Building the Kantorovich potential of four electrons on 8 sites of a square lattice

A finite lattice model has four electrons, at most one per site. The sites are A (0,0), B (1,0), C (2,0), D (3,0), E (0,1), F (1,1), G (2,1), H (2,2):

  A B C D
  E F G
      H

The softened Coulomb pair energy 120/√(r² + 1) is rounded to w = 85, 69, 54, 49, 40, 38, 36 at squared distances r² = 1, 2, 4, 5, 8, 9, 10. The mean occupations are ρ = A 0.2, B 0.8, C 0.7, D 0.1, E 0.3, F 0.9, G 0.8, H 0.2. A plan is a mixture of configurations (lists of occupied sites) with these means, and V is the least mean repulsion of any plan. No quantum state with these occupations has less.

The pair energies are
   B  C  D  E  F  G  H
A 85 54 38 85 69 49 40
B    85 54 69 85 69 49
C       85 49 69 85 54
D          36 49 69 49
E             85 54 49
F                85 69
G                   85

Given any potential u on the sites, call a configuration's repulsion minus its sum of u its net energy. If c is the lowest of the 70 net energies, averaging gives V ≥ c + Σ u_i ρ_i. Start from the potential of ρ less the one unit of charge nearest the site (its own first), rounded: u = A 176, B 227, C 217, D 157, E 180, F 234, G 224, H 167. The lowest is ACFG, with c = 411 − 176 − 217 − 234 − 224 = −440, so V ≥ −440 + 861.6 = 421.6.

If every lowest configuration has at most k electrons in a set S, but ρ(S) > k, raising u on S by δ gains δ(ρ(S) − k), until a fuller configuration ties. Each step scans many sets for an S with a large gain. It lists the configurations that are lowest, then one that ties with them soonest and its present net energy.
1. S = BFG has ρ = 2.5 but gets 2 from ACFG. BDFG has 3 there, at 411 − 227 − 157 − 234 − 224 = −431, so δ = 9. Now u = (176, 236, 217, 157, 180, 243, 233, 167), c = −458, V ≥ 426.1.
2. S = BCEFH has ρ = 2.9 but gets 2 from ACFG, BDFG. BCEG has 3 there, at 411 − 236 − 217 − 180 − 233 = −455, so δ = 3. Now u = (176, 239, 220, 157, 183, 246, 233, 170), c = −464, V ≥ 428.8.
3. S = ABEF has ρ = 2.2 but gets 2 from ACFG, BCEG, BCFH, BDFG. BEFG has 3 there, at 447 − 239 − 183 − 246 − 233 = −454, so δ = 10. Now u = (186, 249, 220, 157, 193, 256, 233, 170), c = −484, V ≥ 430.8.
4. S = BCFG has ρ = 3.2 but gets 3 from ACFG, BCEG, BCFH, BDFG, BEFG. BCFG has 4 there, at 478 − 249 − 220 − 256 − 233 = −480, so δ = 4. Now u = (186, 253, 224, 157, 193, 260, 237, 170), c = −496, V ≥ 431.6.

The lowest configurations can now be mixed into ρ, and such a plan attains the bound:
probability | configuration | repulsion | sum of u
0.2 | ACFG | 54 + 69 + 49 + 69 + 85 + 85 = 411 | 907
0.2 | BCFG | 85 + 85 + 69 + 69 + 85 + 85 = 478 | 974
0.2 | BCFH | 85 + 85 + 49 + 69 + 54 + 69 = 411 | 907
0.2 | BEFG | 69 + 85 + 69 + 85 + 54 + 85 = 447 | 943
0.1 | BCEG | 85 + 69 + 69 + 49 + 85 + 54 = 411 | 907
0.1 | BDFG | 54 + 85 + 69 + 49 + 69 + 85 = 411 | 907
Hence V = 0.2·411 + 0.2·478 + 0.2·411 + 0.2·447 + 0.1·411 + 0.1·411 = 431.6, which is 51.89 below the mean field, Σ_{i<j} w_ij ρ_i ρ_j = 483.49. Relative to that 51.89, the gap was 19% initially, 11% after step 1, 5.4% after step 2 and 1.5% after step 3.

An error in the potential leaves the bound valid, at this price:
change | a lowest configuration | change in c | change in Σ u_i ρ_i | loss
u_F + 5 | ACFG | −5 | 4.5 | 0.5
u_F − 5 | BCEG | 0 | −4.5 | 4.5
u_G + 5 | ACFG | −5 | 4 | 1
u_G − 5 | BCFH | 0 | −4 | 4
u_E + 5 | BCEG | −5 | 1.5 | 3.5
u_E − 5 | ACFG | 0 | −1.5 | 1.5
u_H + 5 | BCFH | −5 | 1 | 4
u_H − 5 | ACFG | 0 | −1 | 1